Weighted clusters for the spin-1/2 XXZ model on a modulated square lattice, J = (−0.6, 1, 0.3), Δ = 3

Spins 1/2 sit on an infinite square lattice with a periodic pattern of couplings. Its 2D cell has four sites (A1, A2, B1, B2), and A2(1,0) is A2 shifted by (1,0) cells. Each cell's eight bonds form three symmetry classes:
class 1, J₁ = −0.6: A1–A2, A1–A2(1,0) (making chains)
class 2, J₂ = 1: A1–B1, A1–B1(1,0), A2–B2(0,1), A2–B2(1,1) (making chains)
class 3, J₃ = 0.3: B1–B2, B1–B2(1,0) (making chains)
H = Σ J (SˣᵢSˣⱼ + SʸᵢSʸⱼ + Δ SᶻᵢSᶻⱼ) counts each bond once, with Δ = 3 and ħ = 1. Bound the ground-state energy per site, e.

Bounds are rounded outwards (lower ones down, upper ones up). Gaps and percentages come from the printed numbers.

Let t₁, t₂, t₃ be the means of ⟨SˣSˣ + SʸSʸ⟩ over each class and z₁, z₂, z₃ those of ⟨SᶻSᶻ⟩ over each class. Then e = −0.3 t₁ + t₂ + 0.15 t₃ − 0.9 z₁ + 3z₂ + 0.45 z₃. One bond splits by its total Sᶻ, with levels 0.15, 0.75, −0.45 in class 1; −1.25, −0.25, 0.75 in class 2; −0.375, −0.075, 0.225 in class 3. Term by term, e ≥ −(1/2) × 0.45 − 1.25 − (1/2) × 0.375 = −1.6625.

Any state bounds e from above. These repeat a unit along the given cell vectors, perhaps with commuting or disjoint gates on top, so that interval arithmetic can evaluate them on the infinite lattice.
optimized unit | repeated by | e ≤
eight unentangled spins | (1,0) (0,2) | −1.0875 + 10⁻⁶
eight spins with 16 commuting gates exp(−iθSᶻSᶻ), one a bond, in local axes | (1,0) (0,2) | −1.1318
two 12-site clusters | (3,0) (0,2) | −1.1238
one 16-site cluster joined by four 4-site gates | (2,0) (1,−2) | −1.1316

For Anderson's cluster bound, spread one cell's total couplings, −1.2 for t₁, 4 for t₂, 0.6 for t₃, −3.6 for z₁, 12 for z₂ and 1.8 for z₃, over the matching terms in a cluster, to make an operator W. Averaged over its symmetry copies, ⟨W⟩ = 4e in the ground state, so e ≥ λ/4 for its lowest eigenvalue λ. The weights can be tuned, and other terms added with weights that cancel over equivalent places, since neither changes that average. These are six of 50 clusters tried with tuned weights, each the best trade-off of bound and simplicity in its size range, except V, picked as a weaker contrast:
I, a class-2 bond with four of its six neighbours: A1, B1, A1(−1,0), A2, B1(1,0), B2
II, B1 with its four neighbours and three further sites: B1, A1, A1(−1,0), A2, B2, B2(1,0), B1(1,0), B1(−1,0)
III, a class-1 bond with its six neighbours and two further sites: A1, A2, A1(−1,0), A2(1,0), B1, B2(1,1), B1(1,0), B2(0,1), B1(0,1), B2(1,0)
IV, a class-1 bond with its six neighbours and four further sites: A1, A2, A1(−1,0), A2(1,0), B1, B2(1,1), B1(1,0), B2(0,1), B1(0,1), B2(1,0), B2, B1(1,1)
V, B1 with its four neighbours and seven further sites: B1, A1, A1(−1,0), A2, B2, B2(1,0), B1(1,0), B1(−1,0), A2(1,−1), A2(−1,−1), B2(−1,0), B2(2,0)
VI, a class-1 bond with its six neighbours and six further sites: A1, A2, A1(−1,0), A2(1,0), B1, B2(1,1), B1(1,0), B2(0,1), B1(0,1), B2(1,0), B1(−1,0), B2(2,1), B2, B1(1,1)

The table has certified lower bounds on e, with the number of free weights in brackets. The gap is from a row's best bound to the best trial state's energy, relative to that energy's magnitude, 1.1318.
cluster | sites | bonds by class | equal weights | tuned weights | added pair terms | added four-site terms | gap | seconds
I | 6 | 2+3+1 | −1.1787 | −1.1512 (6) | none free | −1.1512 (9) | 1.7% | 0.2
II | 8 | 2+4+4 | −1.1646 | −1.1461 (4) | −1.1421 (6) | −1.1420 (11) | 0.90% | 0.5
III | 10 | 3+6+4 | −1.1609 | −1.1404 (8) | −1.1399 (16) | not run | 0.72% | 0.8
IV | 12 | 3+6+6 | −1.1587 | −1.1384 (10) | −1.1346 (32) | not run | 0.25% | 4
V | 12 | 2+8+6 | −1.1754 | −1.1438 (10) | −1.1414 (28) | not run | 0.85% | 4
VI | 14 | 3+8+8 | −1.1506 | −1.1368 (14) | −1.1335 (50) | not run | 0.15% | 26
On VI, tuned weights close 73% of the gap from −1.1506 and added pair terms 18%.

Number the sites of III from 1 to 10. Each row's terms share its weight evenly.
for | terms | equal weight | mean in a ground state of that W | tuned weight
t₁ | 1–2 | −0.4 | 0.004 | −1.16
t₁ | 1–4, 2–3 | −0.8 | 0.004 | −0.04
t₂ | 1–5, 2–6 | 4/3 | −0.092 | 1.22
t₂ | 1–7, 2–8 | 4/3 | −0.144 | 1.31
t₂ | 3–5, 4–6 | 4/3 | −0.179 | 1.47
t₃ | 5–10, 6–9 | 0.3 | −0.036 | 0.33
t₃ | 7–10, 8–9 | 0.3 | −0.063 | 0.27
z₁ | 1–2 | −1.2 | 0.220 | −2.94
z₁ | 1–4, 2–3 | −2.4 | 0.219 | −0.66
z₂ | 1–5, 2–6 | 4 | −0.224 | 10.09
z₂ | 1–7, 2–8 | 4 | −0.243 | 2.24
z₂ | 3–5, 4–6 | 4 | −0.245 | −0.33
z₃ | 5–10, 6–9 | 0.9 | −0.226 | 4.09
z₃ | 7–10, 8–9 | 0.9 | −0.238 | −2.29
Equal weights let t₂ be −0.179 on 3–5 but −0.092 on the equivalent 1–5. Tuning gives these two terms the weights 0.74 and 0.61, and both means become −0.101 in a mixture of the tuned W's lowest states. For total Sᶻ = 0, 1, 2, 3, 4, W's lowest levels are −4.4547, −4.5613, −4.5605, −4.5478, −1.0124, and no other sector goes below the least of them. With these rounded weights, interval Cholesky factorization proves W ≥ −4.5613, so e ≥ −1.1404.

That optimum still tells apart operators that the lattice makes equivalent. Added terms equalize the set below, the best of up to four tried, using one of the eight further free weights.
added terms | mean beforehand | weight
Sᶻ₁Sᶻ₉, Sᶻ₂Sᶻ₁₀ | 0.236 | −3.14
Sᶻ₃Sᶻ₉, Sᶻ₄Sᶻ₁₀ | 0.237 | 3.14
The 14 earlier weights are now −1.17, −0.03, 1.52, 1.55, 0.93, 0.44, 0.16, −2.3, −1.3, 8.55, 1.11, 2.34, 2.97, −1.17. With this rounding, W ≥ −4.5601, so e ≥ −1.1401, a gain of 0.0003. The table's −1.1399 comes from a separate certificate, with all 16 free weights tuned to seven decimals.

The best lower bound is the table's entry for VI with added pair terms, whose certificate isn't printed. So −1.1335 ≤ e ≤ −1.1318. Quantum Monte Carlo on 880 sites at temperature 1/40 gives an uncertified −1.1328 ± 0.0002.

Retuning cluster IV, without added terms, at other values of Δ gives these bounds, beside some of its uncertified means:
Δ | e ≥ | z₁ | z₂ | z₃
0 | −0.4252 | −0.03 | −0.08 | −0.02
1 | −0.5419 | 0.05 | −0.16 | −0.06
2 | −0.8050 | 0.20 | −0.22 | −0.21
4 | −1.4876 | 0.24 | −0.24 | −0.24
5 | −1.8425 | 0.24 | −0.25 | −0.25
7 | −2.5588 | 0.25 | −0.25 | −0.25
Used as a trial state at another Δ, the original ground state has energy e + (−0.3 z₁ + z₂ + 0.15 z₃)(Δ − 3), which can't be below that row's bound. Since e ≤ −1.1318, Δ = 5 gives −0.3 z₁ + z₂ + 0.15 z₃ ≥ (−1.8425 + 1.1318)/2 ≥ −0.356 and Δ = 2 gives −0.3 z₁ + z₂ + 0.15 z₃ ≤ (−0.8050 + 1.1318)/(−1) ≤ −0.326.